Sturmian bounds for H₅⁴⁺ as a centred trigonal pyramid

Nucleus 1 (charge 1) is at (0,0,0); nuclei 2–4 (charge 1) are at height z = 0, 3 from the z axis, at azimuths 0°, 120° and 240°; nucleus 5 (charge 1) is at (0,0,3.6). They are held fixed. An electron in ℝ³, at distances r₁, …, r₅ from them, has H = −½Δ − 1/r₁ − … − 1/r₅ in atomic units. We enclose its ground energy E.

Bounds are rounded outwards (lower ones down, upper ones up), and the ratios Mv/v up for E's lower bound and down for its upper one. Gaps and percentages of −E come from the printed bounds.

The point group C₃v makes the sites within {2–4} equivalent. The table gives the distances Rᵢⱼ, the potential of the other charges Zⱼ, and ⟨H⟩ (rounded up) in each nucleus's own 1s orbital. Distances, overlaps and matrices are shown rounded, but used unrounded.
site | to 1 | to 2 | to 3 | to 4 | to 5 | Σ Zⱼ/Rᵢⱼ | 1s energy
1 | 0 | 3 | 3 | 3 | 3.6 | 1.28 | −1.76
2 | 3 | 0 | 5.20 | 5.20 | 4.69 | 0.932 | −1.42
5 | 3.6 | 4.69 | 4.69 | 4.69 | 0 | 0.918 | −1.41
Site 1 gives E ≤ −1.76, and merging all 5 units of charge gives E ≥ −12.5.

In the inner product of −½Δ + k²/2, k/rᵢ = Σₙ Pᵢₙ/n, where Pᵢₙ projects on the n² Sturmians of shell n about site i (hydrogen orbitals, all with exponent k). So H ≥ −k²/2 exactly when K = Σ ZᵢPᵢₙ/n is at most k (Birman–Schwinger). Past shell N, replacing 1/n by 1/(N+1) raises K and gives a lower bound on E, while replacing it by 0 gives an upper bound. As Σₙ Pᵢₙ = 1, either leaves a finite matrix.

For N = 1, K ≤ 2.5 + ½Σ ZᵢPᵢ₁, and that sum's nonzero eigenvalues are those of Mᵢⱼ = S(Rᵢⱼ)Zⱼ, with the overlap S(R) = (1+kR)e^(−kR). For a positive v, the top one lies between the least and greatest (Mv)ᵢ/vᵢ (Collatz–Wielandt). At k = 3.05, S(3) = 0.0011 and the rest are under 0.0005. With v = 1 the greatest ratio is 1.004. So K ≤ 2.5 + 1.004/2 ≤ 3.05, and E ≥ −4.65125.
For the upper bound, K ≥ Σ ZᵢPᵢ₁. At k = 1.22, S(3) = 0.120, S(3.6) = 0.067, S(4.69) = 0.022 and S(5.20) = 0.013. Here are M, with its columns summed over equivalent sites, and a v:
M | 1 | 2–4 | 5 | v | Mv/v
1 | 1 | 0.360 | 0.067 | 5 | 1.242
2 | 0.120 | 1.026 | 0.022 | 3 | 1.240
5 | 0.067 | 0.066 | 1 | 2 | 1.266
So K reaches 1.240 ≥ 1.22, and E ≤ −0.7442.

More shells, with k tuned, give these bounds in interval arithmetic. Only functions invariant under C₃v are needed, as the ground state is positive.
N | functions | tail 5/(N+1) | lower | upper | gap/(−E) | time
1 | 3 | 5/2 | −4.51 | −0.76 | 209% | 20 ms
2 | 10 | 5/3 | −2.75 | −1.00 | 97% | 20 ms
3 | 22 | 5/4 | −2.10 | −1.31 | 44% | 20 ms
4 | 42 | 1 | −1.89 | −1.58 | 17% | 20 ms
6 | 110 | 5/7 | −1.822 | −1.767 | 3.1% | 30 ms
8 | 228 | 5/9 | −1.808 | −1.782 | 1.4% | 90 ms
12 | 664 | 5/13 | −1.8005 | −1.7927 | 0.43% | 0.8 s
16 | 1458 | 5/17 | −1.7989 | −1.7953 | 0.20% | 4.2 s
17 | 1725 | 5/18 | −1.7987 | −1.7956 | 0.17% | 6.4 s
From N = 8 to 17 the gap falls like N^−2.8. The upper bound passes site 1's −1.76 by N = 6. An uncertified Ritz calculation in 251 Gaussians gives −1.7974.

A cut only misprices the weight beyond it. Here, uncertified, are the N = 17 trial state's weights ⟨Pᵢₙ⟩ in percent, the Gaussians' ⟨1/rᵢ⟩ = −∂E/∂Zᵢ, and the same derivative of the N = 2 lower bound.
site | n=1 | 2 | 3 | 4 | 5 | 6 | n>6 | ⟨1/rᵢ⟩ | at N=2
1 | 61.7 | 26.9 | 7.1 | 2.4 | 0.9 | 0.3 | 0.7 | 0.952 | 1.56
2 | 3.5 | 8.0 | 21.3 | 33.3 | 21.9 | 4.8 | 7.2 | 0.348 | 0.999
5 | 1.7 | 4.4 | 14.5 | 30.6 | 29.5 | 9.0 | 10.3 | 0.300 | 0.788
So ⟨−½Δ⟩ ≈ −1.797 + 0.952 + 3×0.348 + 0.300 ≈ 0.50. Cutting only some sites from 12 shells to 2 drops the lower bound from −1.801 to −2.323 for {2–4} (29% of −E), −1.956 for {5} (8.6%) and −1.812 for {1} (0.61%).

Taking one nucleus away, with the others fixed, releases its repulsion less the rise in E:
removed | N | new E | repulsion lost | net energy released
1 | 15 | [−1.2104, −1.2044] | [1.2777, 1.2778] | [0.6834, 0.6926]
2 | 11 | [−1.4944, −1.4858] | [0.9316, 0.9317] | [0.618, 0.631]
5 | 16 | [−1.5202, −1.5171] | [0.9179, 0.9180] | [0.6363, 0.6426]
Losing nucleus 1 provably releases most among these.